Diamagnetism and the Landau bound combined

(a) A particle in the plane has H = Π² + V, where Π = p − A and ħ = 2m = 1. The field curl A is B = 2r² + 1, and V = r²/2. Enclose its lowest energy E₀ over all angular momenta.
(b) As in (a), with B = 2r² + 4.

Bounds are rounded outwards (lower ones down, upper ones up). Gaps and percentages come from the rounded numbers as printed.

(a) As [Π₁, Π₂] = iB, Π² − B is a square. By the diamagnetic inequality also Π² ≥ div W − W² for any radial field W, with div W = W′ + W/r. Mixing them in shares θ and 1 − θ gives H ≥ U = V + θB + (1 − θ)(div W − W²).

θ = 1 has U = 5r²/2 + 1, and so E₀ ≥ 1.

θ = 0 with W = 2r/3 has
  U = r²/2 + (4/3 − 4r²/9) = r²/18 + 4/3
  U − 4/3 = r²/18 ≥ 0
so E₀ ≥ 4/3 > 1.33.

θ = 1/2 with W = 17r/10 has
  U = r²/2 + (1/2)(2r² + 1) + (1/2)(17/5 − 289r²/100) = 11r²/200 + 11/5
  U − 11/5 = 11r²/200 ≥ 0
so E₀ ≥ 11/5 = 2.2.

Upper bound. Take A azimuthal, of size r³/2 + r/2. Radial states see the potential r⁶/4 + r⁴/2 + 3r²/4. The state ψ = e^(−ar²/2) has ⟨rⁿ⁺²⟩/⟨rⁿ⟩ = (n + 2)/(2a), and kinetic energy a. So ⟨H⟩ = a + 3/(2a³) + 1/a² + 3/(4a), which has a minimum near a = 1.80, and a = 2 gives E₀ ≤ 2 + 3/16 + 1/4 + 3/8 = 45/16 < 2.82.

So 2.20 ≤ E₀ ≤ 2.82, a gap of 25% of ⟨Π²⟩ (2.44). Numerically (uncertified) E₀ ≈ 2.732. On the same scale the lower bounds 1.00, 1.33 and 2.20 miss it by 71%, 57% and 22%, and the upper by 3.6%.

(b) θ = 1 has U = 5r²/2 + 4, and so E₀ ≥ 4.

θ = 0 with W = 2r/3 has
  U = r²/2 + (4/3 − 4r²/9) = r²/18 + 4/3
  U − 4/3 = r²/18 ≥ 0
so E₀ ≥ 4/3 > 1.333.

θ = 9/10 with W = 14r/3 has
  U = r²/2 + (9/10)(2r² + 4) + (1/10)(28/3 − 196r²/9) = 11r²/90 + 68/15
  U − 68/15 = 11r²/90 ≥ 0
so E₀ ≥ 68/15 > 4.533.

Upper bound. Take A azimuthal, of size r³/2 + 2r. Radial states see the potential r⁶/4 + 2r⁴ + 9r²/2. The state ψ = e^(−ar²/2) has ⟨rⁿ⁺²⟩/⟨rⁿ⟩ = (n + 2)/(2a), and kinetic energy a. So ⟨H⟩ = a + 3/(2a³) + 4/a² + 9/(2a), which has a minimum near a = 2.81, and a = 8/3 gives E₀ ≤ 8/3 + 81/1024 + 9/16 + 27/16 = 15347/3072 < 4.996.

So 4.533 ≤ E₀ ≤ 4.996, a gap of 9.7% of ⟨Π²⟩ (4.79). Numerically (uncertified) E₀ ≈ 4.9681. On the same scale the lower bounds 4.000, 1.333 and 4.533 miss it by 20%, 76% and 9.1%, and the upper by 0.58%.